Delsarte–Yudin and Cohn–Woo three-point bounds for 37 particles on the sphere S³ with the logarithmic repulsion −ln r

N = 37 classical particles lie on the unit sphere in ℝ⁴, and r is the chord between two. The energy E sums −ln r over all 666 pairs, and E₀ is its minimum.

Bounds are rounded outwards (lower ones down, upper ones up). The percentages that pairs and triples leave or close come from the printed bounds, and shares of the slack are rounded so that they add up.

With t = x·y = 1 − r²/2, a pair has f(t) = −½ ln(2 − 2t). The zonal polynomials of S³ are P₁ = t, P₂ = (4t² − 1)/3, P₃ = 2t³ − t, P₄ = (16t⁴ − 12t² + 1)/5, P₅ = (16t⁵ − 16t³ + 3t)/3, P₆ = (64t⁶ − 80t⁴ + 24t² − 1)/7, … By the addition theorem, each structure factor S_k = 1 + (2/37) Σ_pairs P_k(t) is a sum of squares. For h = Σ c_k P_k,
E = 684.5 c₀ − 18.5 h(1) + Σ_pairs (f − h) + 18.5 Σ_(k≥1) c_k S_k,
so E₀ ≥ 684.5 c₀ − 18.5 h(1) if h ≤ f and c₁, c₂, … ≥ 0.

Where should h touch f? The uniform moments are ⟨t^j⟩ = 0, 1/4, 0, 1/8, 0, 5/64, 0, … If S₁ to S_m vanished, a particle's 36 partners would have Σ t^j = 37⟨t^j⟩ − 1 = −1, 33/4, −1, 29/8, −1, 121/64, −1, … up to j = m. Rule m, the Gauss or Radau quadrature for these sums, puts w partners at each root t of a polynomial. As f's derivatives are nonnegative, its Hermite interpolant there is an h ≤ f. Each has c_k ≥ 0, and proves E₀ ≥ 18.5 Σ w f. The last column is the rule's own 1 + Σ w P_(m+1)(t), which no real configuration can make negative. All entries are calculated from the unrounded t and w.
m | polynomial | t (w) | f(t) | lower bound | S_(m+1)
1 | 36t + 1 | −1/36 (36) | −0.3603 | −240.0 | −11
2 | (t + 1)(140t − 29) | −1 (7.01), 0.207 (28.99) | −0.6931, −0.2305 | −213.5 | −11
3 | 128t² + 12t − 29 | −0.525 (17.28), 0.431 (18.72) | −0.5576, −0.06427 | −200.54 | −5.3
4 | (t + 1)(174t² − 34t − 29) | −1 (2.38), −0.322 (19.08), 0.517 (14.54) | −0.6931, −0.4862, 0.01779 | −197.35 | −4.8
5 | 46t³ + 12t² − 19t − 2 | −0.740 (7.85), −0.101 (16.92), 0.580 (11.24) | −0.6234, −0.3948, 0.08741 | −195.907 | −1.6
6 | (t + 1)(272t³ + 18t² − 102t − 3) | −1 (0.84), −0.632 (9.32), −0.029 (15.46), 0.595 (10.39) | −0.6931, −0.5915, −0.3610, 0.1055 | −195.690 | 1.0
At m = 7, 112t⁴ + 160t³ − 24t² − 60t − 3 has a root outside (−1, 1). Rule 6 has S₈ = 6.0, S₉ = −0.80, S₁₀ = −0.73, S₁₁ = 0.49, S₁₂ = 1.7. Imposing S_k ≥ 0 up to k = 22 gives −195.657.

For an explicit h of degree 5, round the nodes to −0.7, −0.7, −0.1, −0.1, 0.6, 0.6 (doubled where h is tangent). Calculated unrounded and shown to 6 decimals, f's divided differences are
order 0: −0.611888, −0.611888, −0.394229, −0.394229, 0.111572, 0.111572
order 1: 0.294118, 0.362765, 0.454545, 0.722572, 1.25
order 2: 0.114412, 0.152967, 0.382895, 0.753468
order 3: 0.064258, 0.176868, 0.52939
order 4: 0.086623, 0.271171
order 5: 0.141961
h = −0.611888 + 0.294118(t + 0.7) + 0.114412(t + 0.7)² + 0.064258(t + 0.7)²(t + 0.1) + 0.086623(t + 0.7)²(t + 0.1)² + 0.141961(t + 0.7)²(t + 0.1)²(t − 0.6)
= −0.346788 + 0.495635t + 0.227827t² + 0.177301t³ + 0.228583t⁴ + 0.141961t⁵
= −0.261258 + 0.628649 P₁ + 0.299449 P₂ + 0.159631 P₃ + 0.071432 P₄ + 0.026618 P₅.
Here f − h = (t + 0.7)²(t + 0.1)²(t − 0.6)² f⁽⁶⁾(ξ)/720 ≥ 0, h(1) = 0.92452 and E₀ ≥ −195.94.

Could real particles follow rule 6? Call its shells A, B, C, D. The polynomials ℓ_a = Σ ℓ_ak P_k that are 1 on shell a and 0 on the others are −0.0097 − 0.2194 P₁ − 0.0871 P₂ − 0.8774 P₃, 0.3347 − 0.3058 P₁ + 1.1966 P₂ + 1.8372 P₃, 0.32 − 0.4401 P₁ − 2.129 P₂ − 1.3689 P₃, 0.355 + 0.9653 P₁ + 1.0194 P₂ + 0.4091 P₃. Sums of their products would be uniform averages, so a pair in shell c, at t, would carry 37 Σ ℓ_ak ℓ_bk P_k(t)/n_k − ℓ_a(1)δ_bc − ℓ_b(1)δ_ac triangles with the other sides a and b, where n_k = 1, 4, 9, 16 counts harmonics. The table uses the unrounded t and ℓ, and takes each triangle on one of its sides.
ab on c | Gram determinant | count
AA on A | −4 | 0.196
AB on A | −2.663 | −0.504
AC on A | −1.06 | 0.595
AD on A | −0.164 | −0.452
BB on A | −1.597 | 1.362
BC on A | −0.437 | −1.94
BD on A | −0.001 | 10.404
CC on A | −0.003 | 16.296
CD on A | −0.32 | 0.505
DD on A | −1.417 | −0.072
BB on B | −0.703 | −0.361
BC on B | 0.177 | 3.968
BD on B | 0.322 | 4.593
CC on B | 0.598 | 6.917
CD on B | 0.268 | 4.744
DD on B | −0.555 | 0.115
CC on C | 0.997 | 4.908
CD on C | 0.645 | 4.495
DD on C | 0.27 | 3.002
DD on D | 0.359 | 4.82
The count is negative for AB on A, AD on A, BC on A, DD on A and BB on B. The count is positive, although a negative determinant forbids the triangle, for AA on A, AC on A, BB on A, BD on A, CC on A, CD on A and DD on B.

For three distinct particles x, y, z let u = x·y, v = x·z, p = y·z − uv and q = (1 − u²)(1 − v²). The zonal polynomials of the azimuths about x become Q₀ = 1, Q₁ = p, Q₂ = (3p² − q)/2, Q₃ = (5p³ − 3pq)/2, Q₄ = (35p⁴ − 30p²q + 3q²)/8, Q₅ = (63p⁵ − 70p³q + 15pq²)/8, … Averaged over triples, M_k[i, j] = 35⟨u^i v^j Q_k⟩ + ⟨u^(i+j) (1 − u²)^k⟩ is positive semidefinite, by the same addition theorem, and the Gram determinant requires q ≥ p². A semidefinite program adds this up to total degree D, and interval arithmetic verifies its bound.
D | moments | nearest shells t (w) with w > 0.06, uncertified | lower bound | seconds
12 | 101 | …, −0.66 (7.8), −0.45 (0.2), −0.25 (5.2), 0.03 (11.8), 0.6 (10.1) | no gain | 4.7
14 | 146 | …, −0.28 (4.1), −0.01 (11.4), 0.15 (1.7), 0.59 (9), 0.64 (1.1) | −195.640 | 2.8
16 | 203 | …, −0.2 (6.3), 0.06 (10), 0.4 (0.4), 0.6 (9.6), 0.7 (0.1) | −195.6131 | 11

The best of 1000 numerical descents has, numerically, 10 kinds of site, with t from −0.998 to 0.680. Its verified energy gives −195.6131 ≤ E₀ ≤ −195.5272. Random positions average −166.50, so the correlation energy (the amount that the upper bound saves) is 29.03. Pairs alone leave 0.45% of the correlation energy. Triples close 0% of that at D = 12, 13.1% at D = 14 and 33.8% at D = 16, leaving 0.30%.

At D = 16 the gain over pairs (uncertified) falls to 28% without M₁, 50% without M₂, 39% without M₃, 90% without M₄ and 94% without M₅. It stays above 95% without any one of q ≥ p² and M₀. These tests don't cover the other constraints. S₁ to S₁₀ are 0, 0.00023, 0, 0.00037, 0, 0.070, 1.8, 3.9, 0.63, 0 in the relaxed optimum (where 0 means under 10⁻⁴) and 0, 6.5×10⁻⁵, 0.00021, 0.0061, 0.00066, 0.087, 2.3, 2.9, 0.68, 0.20 in the trial. On the trial, the certificate's slack comes from penalized triangles (60%), M₂ (11%), M₃ (9%), the S_k (6%), M₄ (6%) and smaller terms (8%). No pair's slack can exceed the gap, so interval bounds on it show that a ground state has every r ≥ 0.31.